The dipole polarizability of a Coulomb well with a repulsive 1/r² core, in three dimensions

One particle moves in the 3D continuum with H = −½∇² + V and V = 3/r² − 3/r. The positive function ψ = r² exp(−r) solves Hψ = Eψ with E = −1/2, and so is the ground state. For W = r cos θ, bound α = 2⟨Wψ|(H − E)⁻¹|Wψ⟩/⟨ψ|ψ⟩ from both sides, using only averages in ψ. Bounds are rounded outwards. Widths are taken from the printed bounds; other table entries, intermediate steps and diagnostics use unrounded values.

As an exception, percentages come from the printed numbers.

The density ψ² has ⟨r⟩ = 7/2, ⟨r²⟩ = 14, ⟨r³⟩ = 63 and ⟨r⁴⟩ = 315. With u = rψ′/ψ, ⟨u²⟩ = 4, ⟨u²r⟩ = 21 and ⟨u²r²⟩ = 119, and by parts ⟨2urᵏ⟩ = −(k + 3)⟨rᵏ⟩. The angular factor Y = cos θ has mean square 1/3, and −r²∇²Y = 2Y.

For a trial response Fψ, the energy above E is ½⟨|∇F|²⟩, so Hylleraas's principle reads α ≥ ⟨4FW − |∇F|²⟩. With F = f(r)Y this is (1/3)⟨4fr − f′² − 2f²/r²⟩. The best multiple of r gives Kirkwood's α ≥ (1/3)×28²/3 = 784/9 ≈ 87.11. Adding r² gives the matrix [3, 14; 14, 84] and source v = (28, 126), so f = 21r/2 − r²/4 and α ≥ (1/3)×(525/2) = 175/2 = 87.5.

From above, take any flow J that carries the induced charge, −∇·(ψ²J) = 2ψ²W. Then ⟨4FW − |∇F|²⟩ = ⟨|J|² − |J − ∇F|²⟩, so α ≤ ⟨|J|²⟩ (Thomson's principle), with no need for a gap. For J = aY r̂ + br∇Y, any a(r) fixes 2b = 2r² + ra′ + (2 + 2u)a, and α ≤ (1/3)⟨a² + 2b²⟩. A purely angular flow gives α ≤ (2/3)⟨r⁴⟩ = 210. For a = c, the bound is (1/6)[1260 − 2×84c + Bc²], with B = 4×4 − 6 = 10. At c = 42/5 it is α ≤ 462/5 = 92.4. Two terms have B = [10, 42; 42, 210] and the source 3v, so a = 21/4 + 3r/4 and α ≤ 357/4 = 89.25.

With n terms on each side (powers 1, 2, 3, 4, … in f, and one lower in a):
n | ms | α ≥ | α ≤ | width/α
1 | 1 | 87.1 | 92.4 | 5.9%
2 | 1 | 87.5 | 89.3 | 2.0%
3 | 4 | 88.50 | 89.17 | 0.75%
4 | 5 | 88.84 | 89.14 | 0.34%
6 | 13 | 89.046 | 89.121 | 0.084%
8 | 18 | 89.092 | 89.118 | 0.029%
12 | 40 | 89.1114 | 89.1160 | 0.0052%

Before rounding, the width is exactly ⟨|J − ∇F|²⟩. The flow accounts for 62% of it at n = 1 and 10% at n = 2. Kirkwood's value, 784/9, is 2.2% too low. Read backwards with the last row, Unsöld's α ≤ 2⟨W²⟩/Δ limits the gap Δ from E to this channel's spectrum to at most 0.1048. The continuum is 1/2 above E, so the channel holds a bound state.